Proving the ground-state spin of an eight-dot piece of the triangular lattice as a hopping varies

The dots, with one orbital each, lie on a triangular grid:

 1   2       3   4
   5   6   7
         8

The 10 nearest-neighbour bonds are 1–2, 3–4, 5–6–7–8, 1–5, 2–5, 2–6, 3–7 and 6–8. The Hamiltonian is H = −t Σ hᵢⱼ + U Σ nᵢ↑nᵢ↓ + Σ Vᵢⱼnᵢnⱼ, where hᵢⱼ = Σσ (c†ᵢσ cⱼσ + h.c.) hops along a bond. Here t = 1 and U = 4, so energies are in units of t. The last sum has each pair of dots once. At r spacings apart, Vᵢⱼ is 1/r rounded to 0.01.

Let H(λ) be this Hamiltonian with the hopping on 3–7 multiplied by λ. E(S) is the finite model's lowest energy with eight electrons and total spin S. Which spin is lowest at each point of 0.2 ≤ λ ≤ 0.6?

Lower bounds are rounded down, intervals where the spin is proved are rounded inwards, and those that contain a crossing outwards. Percentages come from the printed intervals.

Values on a grid prove nothing in between, but each E is a minimum of functions linear in λ, and so is concave. It therefore lies above the chord through any two lower bounds, between their points, and below the straight line ⟨H(λ)⟩ of any one trial state, whose slope is that state's hopping energy on the scaled bonds per unit λ. The lower bounds below come from verified Cholesky factorizations (the numbers of multiplets are 1764 for S = 0 and 2352 for S = 1; 17 s in all), and the lines from the lowest state at each point, rounded upwards.

λ | E(0) ≥ | line above E(0) | E(1) ≥ | line above E(1) | other spins ≥
0.2 | 12.7911 | 12.8167 − 0.1275λ | 12.8205 | 12.9073 − 0.4334λ | 13.9203
0.28 | 12.7787 | 12.8301 − 0.1831λ | 12.7811 | 12.9345 − 0.5475λ | 13.9056
0.4 | 12.7501 | 12.8783 − 0.3201λ | 12.7070 | 12.9798 − 0.6817λ | 13.8645
0.6 | 12.6095 | 13.1486 − 0.8983λ | 12.5523 | 13.0677 − 0.8588λ | 13.7423

The lines above E(1) from λ = 0.4 and 0.6 meet at λ ≈ 0.4963, at a height of 12.6415. The nearest rival chord, under E(0), is at 12.6824 there and clears both ends too, so S = 1 on that whole interval. Between λ = 0.28 and 0.4, the chord under E(1) minus the line 12.8301 − 0.1831λ above E(0) goes from 0.002268 to −0.04986, which gives S = 0 from 0.28 up to 0.2852. Between λ = 0.4 and 0.28, the chord under E(0) minus the line 12.9798 − 0.6817λ above E(1) goes from 0.04298 to −0.010224, which gives S = 1 from 0.4 down to 0.304. The points were chosen one at a time, each near the middle of a long stretch that was still open. Using every interval's chords and the lines from its two ends, they decide this much:

point added | proved | share of the range left open
0.2 and 0.6 | S = 0 on (0.2, 0.253); S = 1 on (0.459, 0.6) | 52%
0.4 | S = 0 on (0.2, 0.266); S = 1 on (0.31, 0.6) | 11%
0.28 | S = 0 on (0.2, 0.2852); S = 1 on (0.2881, 0.6) | 0.73%

The singlet and the triplet cross somewhere in 0.2852 ≤ λ ≤ 0.2881. At λ = 0.28 their lines' slopes are −0.1831 and −0.5475, so raising λ favours the triplet.